A Delsarte–Yudin test of 10 mutually unbiased bases in dimension 9 as a ground state of 1/r² on ℂP⁸

N = 90 pure states of a system with 9 levels act as classical particles. Unit vectors x and y have the distance r = √(1 − |⟨x,y⟩|²). The energy E sums 1/r² over all 4005 pairs, and E₀ is its minimum. The candidate is all 10 mutually unbiased bases that are known to exist here.

The bounds from lower degrees are rounded down.

A vector is orthogonal to the 8 others of its basis, and has squared overlap 1/9 with the 81 in other bases.

With t = |⟨x,y⟩|², a pair has f(t) = 1/(1 − t). The zonal polynomials of ℂP⁸ are P₁ = (9t − 1)/8, P₂ = (55t² − 20t + 1)/36, P₃ = (286t³ − 198t² + 33t − 1)/120, … Decimals are calculated from unrounded values, and then rounded.
t | partners n | f | P₁ | P₂ | P₃
0 | 8 | 1 | −1/8 | 1/36 | −1/120
1/9 | 81 | 9/8 | 0 | −11/729 | 56/10935
So E/N = ½ Σ n f = 793/16. The candidate's structure factors S_k = 1 + Σ n P_k are S₁ = 0, S₂ = 0, S₃ = 182/135, so it's a 2-design. Any configuration's S_k are sums of squares, and for h = Σ c_k P_k,
2E/N = 90c₀ − h(1) + Σ n (f − h) + Σ_(k≥1) c_k S_k.
A bound needs h ≤ f and c₁, c₂, … ≥ 0.

Equality needs h to touch f at each of the candidate's values of t, tangentially except at 0. That takes degree 2, which the design's strength covers. The divided differences of f at 0, 1/9, 1/9 are
order 0: 1, 9/8, 9/8
order 1: 9/8, 81/64
order 2: 81/64
Newton's products expand as
t = 1/9 + (8/9) P₁
t(t − 1/9) = 4/405 + (200/891) P₁ + (36/55) P₂
So h = 91/80 + (113/88) P₁ + (729/880) P₂. The slack f − h = (81/64)t(t − 1/9)²/(1 − t) is nonnegative on [0, 1).

Hence E₀/N ≥ (90c₀ − h(1))/2 = (90 × 91/80 − 13/4)/2. Both slack sums vanish exactly on the candidate, so it is a ground state, and E₀/N = 49.56250 exactly. Newton's products have no negative coefficient on P₁, P₂, …, so the proof works for every f with nonnegative derivatives: the candidate is universally optimal in Cohn and Kumar's sense.

Lower degrees give 49.506 (degree 1, contacts at 0.101).